A particle in a polyiamond of 28 triangles

·· ·· ·· ▲A ▼B ▲C ▼D ▲E ·· ··
·· ▼F ▲G ▼H ▲I ▼J ▲K ▼L ▲M ▼N
▼O ▲P ▼Q ▲R ▼S ▲T ▼U ▲V ▼W ▲X
·· ▼Y ▲Z ·· ·· ▼a ▲b ·· ·· ··

These equilateral triangles of side 1 are joined along their common edges. Bound the lowest eigenvalue λ₁ of the continuum −∇² with hard walls. Which corners limit the accuracy?

Bounds are rounded outwards (lower ones down, upper ones up), and the tabulated levels μ are rounded down. Gaps come from the printed bounds.

The area is 7√3, so Faber–Krahn gives λ₁ ≥ 1.498. Along the three lattice directions, chord lengths ℓ are at most (5, 4, 4) in H; (5, 4, 3) in I, S and T; (4, 4, 3) in A. Each chord costs at least π²/ℓ², |∇ψ|² is 2/3 of the three squared derivatives' sum, and no triangle, listed or not, has a smaller Σ1/ℓ² than the first, so λ₁ ≥ (2π²/3)(1/25 + 1/16 + 1/16) ≥ 1.085.

Crouzeix–Raviart functions are linear on each triangle and match only at edge midpoints. Their lowest level μ obeys μu = 16u − 4s, where s sums u over the other edges of an edge's two triangles. By Collatz–Wielandt, the largest s/u for any positive u on the 32 inner edges bounds μ from below:

edge | u | s | s/u ≤
AB | 25 | 46 + 41 = 87 | 3.480
AH | 46 | 25 + 56 + 81 = 162 | 3.522
BC | 41 | 25 + 41 + 78 = 144 | 3.513
CD | 41 | 41 + 78 + 24 = 143 | 3.488
CJ | 78 | 41 + 41 + 97 + 96 = 275 | 3.526
DE | 24 | 41 + 44 = 85 | 3.542
EL | 44 | 24 + 79 + 52 = 155 | 3.523
FG | 28 | 56 + 43 = 99 | 3.536
GH | 56 | 46 + 28 + 43 + 81 = 198 | 3.536
GQ | 43 | 28 + 56 + 31 + 37 = 152 | 3.535
HI | 81 | 46 + 56 + 97 + 88 = 287 | 3.544
IJ | 97 | 78 + 81 + 88 + 96 = 343 | 3.537
IS | 88 | 81 + 97 + 57 + 75 = 310 | 3.523
JK | 96 | 78 + 97 + 79 + 86 = 340 | 3.542
KL | 79 | 44 + 96 + 86 + 52 = 278 | 3.519
KU | 86 | 96 + 79 + 74 + 54 = 303 | 3.524
LM | 52 | 44 + 79 + 25 + 36 = 184 | 3.539
MN | 25 | 52 + 36 = 88 | 3.520
MW | 36 | 52 + 25 + 31 + 19 = 127 | 3.528
OP | 13 | 31 + 14 = 45 | 3.462
PQ | 31 | 43 + 13 + 14 + 37 = 107 | 3.452
PY | 14 | 13 + 31 + 4 = 48 | 3.429
QR | 37 | 43 + 31 + 57 = 131 | 3.541
RS | 57 | 88 + 37 + 75 = 200 | 3.509
ST | 75 | 88 + 57 + 74 + 46 = 265 | 3.534
TU | 74 | 86 + 75 + 46 + 54 = 261 | 3.528
Ta | 46 | 75 + 74 + 13 = 162 | 3.522
UV | 54 | 86 + 74 + 31 = 191 | 3.538
VW | 31 | 36 + 54 + 19 = 109 | 3.517
WX | 19 | 36 + 31 = 67 | 3.527
YZ | 4 | 14 | 3.500
ab | 13 | 46 | 3.539

So μ ≥ 16 − 4×287/81 = 148/81, from HI. Liu's bound 1/λ₁ ≤ 1/μ + (0.1893h)² allows for what such functions miss on triangles of side h. With h = 1 it gives λ₁ ≥ 1.714. From above, take a continuous piecewise linear ψ with these values on the lattice with h = 1/2, where dots lie on the wall:

                 ·   ·   ·   ·   ·
               ·   6   9   9   6   ·
     ·   ·   ·   9  15  17  15   9   ·   ·   ·
       ·   3   9  16  20  20  16   9   3   ·
 ·   ·   ·   6  12  17  19  17  12   6   ·
   ·   1   3   6   9  12  12   9   6   2   ·
     ·   1   ·   ·   ·   5   ·   ·   ·   ·   ·
       ·   0   ·       ·   1   ·
         ·   ·   ·       ·   ·   ·

With Σψ² = 4489 and Σψψ′ = 11613 over neighbouring pairs, λ₁ ≤ 32(13467 − 11613)/(13467 + 11613) ≤ 2.366. On finer meshes, the same two methods give:

h | edges | μ | lower | upper | gap/upper | time
1/2 | 148 | 2.0836 | 2.045 | 2.362 | 13% | 10 ms
1/4 | 632 | 2.154 | 2.143 | 2.250 | 4.8% | 20 ms
1/8 | 2608 | 2.1798 | 2.177 | 2.215 | 1.7% | 40 ms
1/16 | 10592 | 2.189 | 2.188 | 2.203 | 0.68% | 0.4 s (also bounding λ₂ to λ₅)

The finest mesh also proves λ₂ ≥ ρ = 4.44. For a normalized trial state u of energy Λ < ρ and a field σ with div σ = −Λu, let η² = ∫|σ − ∇u|². Lehmann–Goerisch gives 1/λ₁ ≤ 1/Λ + ρη²/(Λ²(ρ − Λ)).

degree | triangles | η² | lower | upper Λ | gap/upper | time
2 | 112 | 0.0235 | 2.166 | 2.2126 | 2.1% | 10 ms
4 | 112 | 0.0054 | 2.188 | 2.199 | 0.50% | 20 ms
2 | 252, graded | 0.0037 | 2.1915 | 2.1989 | 0.34% | 10 ms
4 | 392, graded | 2.66×10⁻⁵ | 2.195483 | 2.195536 | 0.0024% | 40 ms

At a corner of angle θ, ψ grows as r to the power 180°/θ. With degree 4 and no grading, the small triangles that touch singular corners hold these shares of η²:

corner shared by | angle | exponent | share
TUVab | 300° | 3/5 | 51.5%
FGOPQ | 300° | 3/5 | 13.4%
RSTa | 240° | 3/4 | 12.2%
AFGH | 240° | 3/4 | 7.3%
ELMN | 240° | 3/4 | 7.0%
PQRYZ | 300° | 3/5 | 5.6%
MNWX | 240° | 3/4 | 2.5%
the other four together | – | – | 0.2%

The rest of the mesh holds 0.3%.